Ten impenetrable particles of unequal masses

Point particles of masses 1, 6, 1, 3, 6, 2, 3, 2, 4 and 3 keep that order in a hard box of length 1. H = −Σ(1/mᵢ)∂ᵢ², and ψ vanishes at every contact, so this is a billiard in a 10-simplex. Bound its ground energy E, in units of π².

Bounds are rounded outwards (lower ones down, upper ones up). Percentages come from the printed bounds.

Equal masses m are free fermions with E = 385/m, and adding mass lowers E, so 385/6 ≤ E ≤ 385.

Let s₀, …, s₁₀ be the gaps. Their product φ is positive, and its local energy Hφ/φ, whose minimum is a lower bound (Barta), is 2/(s₀s₁) + 1/(3s₁s₂) + 2/(s₂s₃) + 2/(3s₃s₄) + 1/(3s₄s₅) + 1/(s₅s₆) + 2/(3s₆s₇) + 1/(s₇s₈) + 1/(2s₈s₉) + 2/(3s₉s₁₀). Apply AM–GM with the weights (8, 1, 7, 3, 2, 5, 3, 5, 3, 5)/42. The resulting monomial is least at s = (8, 9, 8, 10, 5, 7, 8, 8, 8, 8, 5)/84, so π²E ≥ 8×42³/(5¹⁰·6¹·7¹⁴·8⁵⁶·9¹⁵·10²⁰·12⁵·15⁵)^(1/42), or E ≥ 105.2.

Dropping the kinetic energy of every (k + 1)-th particle turns it into a wall that may stand anywhere. A block between walls costs e/length², and by Hölder the blocks together cost at least (Σ∛e)³. Unequal blocks are triangles and tetrahedra, certified by finite elements. Their e and all cube roots are rounded down.

k | frozen particles | blocks' masses and e | cost
1 | 1, 3, 5, 7, 9 | (6) 1/6; (3) 1/3; (2) 1/2; (2) 1/2; (3) 1/3 | (0.550 + 0.693 + 0.793 + 0.793 + 0.693)³ ≥ 43.68
1 | 2, 4, 6, 8, 10 | (1) 1; (1) 1; (6) 1/6; (3) 1/3; (4) 1/4 | (1 + 1 + 0.550 + 0.693 + 0.629)³ ≥ 58.05
2 | 1, 4, 7, 10 | (6, 1) 2.475; (6, 2) 1.555; (2, 4) 1.821 | (1.352 + 1.158 + 1.221)³ ≥ 51.93
2 | 2, 5, 8 | (1) 1; (1, 3) 3.111; (2, 3) 2.062; (4, 3) 1.450 | (1 + 1.459 + 1.272 + 1.131)³ ≥ 114.9
2 | 3, 6, 9 | (1, 6) 2.475; (3, 6) 1.214; (3, 2) 2.062; (3) 1/3 | (1.352 + 1.066 + 1.272 + 0.693)³ ≥ 84.20
3 | 1, 5, 9 | (6, 1, 3) 5.925; (2, 3, 2) 6.265; (3) 1/3 | (1.809 + 1.843 + 0.693)³ ≥ 82.02
3 | 2, 6, 10 | (1) 1; (1, 3, 6) 6.090; (3, 2, 4) 4.873 | (1 + 1.826 + 1.695)³ ≥ 92.40
3 | 3, 7 | (1, 6) 2.475; (3, 6, 2) 4.622; (2, 4, 3) 5.043 | (1.352 + 1.665 + 1.714)³ ≥ 105.8
3 | 4, 8 | (1, 6, 1) 9.806; (6, 2, 3) 4.358; (4, 3) 1.450 | (2.140 + 1.633 + 1.131)³ ≥ 117.9

Each particle moves in k of its k + 1 rows, so E ≥ 43.68 + 58.05 ≥ 101.7, E ≥ (51.93 + 114.9 + 84.20)/2 ≥ 125.5 and E ≥ (82.02 + 92.40 + 105.8 + 117.9)/3 ≥ 132.7. From above, try Πsᵃ, with a power a for each gap.

gap | adjacent Σ1/m | a | Σ(1/m)/(2a − 1) | mean s
s₀ | 1 | 3/2 | 1/2 | 4/44 = 0.091
s₁ | 1 + 1/6 = 7/6 | 7/4 | 7/15 | 4.5/44 = 0.102
s₂ | 1/6 + 1 = 7/6 | 7/4 | 7/15 | 4.5/44 = 0.102
s₃ | 1 + 1/3 = 4/3 | 7/4 | 8/15 | 4.5/44 = 0.102
s₄ | 1/3 + 1/6 = 1/2 | 5/4 | 1/3 | 3.5/44 = 0.080
s₅ | 1/6 + 1/2 = 2/3 | 3/2 | 1/3 | 4/44 = 0.091
s₆ | 1/2 + 1/3 = 5/6 | 3/2 | 5/12 | 4/44 = 0.091
s₇ | 1/3 + 1/2 = 5/6 | 3/2 | 5/12 | 4/44 = 0.091
s₈ | 1/2 + 1/4 = 3/4 | 3/2 | 3/8 | 4/44 = 0.091
s₉ | 1/4 + 1/3 = 7/12 | 5/4 | 7/18 | 3.5/44 = 0.080
s₁₀ | 1/3 | 5/4 | 2/9 | 3.5/44 = 0.080

With Σ(2a + 1) = 44 and the fourth column's sum, Dirichlet's integral gives π²E ≤ 43×42×(1603/360)/4. A polynomial factor improves on it:

degree | terms | E ≤ | excess over 132.7 | time
0 | 1 | 203.7 | 54% | 5 ms
1 | 11 | 201.5 | 52% | 5 ms
2 | 66 | 184.7 | 39% | 10 ms
3 | 286 | 180.6 | 36% | 0.1 s

So 132.7 ≤ E ≤ 180.6, where the lower bound is that of k = 3. The last trial state has the mean gaps (0.096, 0.103, 0.104, 0.108, 0.079, 0.086, 0.092, 0.092, 0.090, 0.081, 0.069).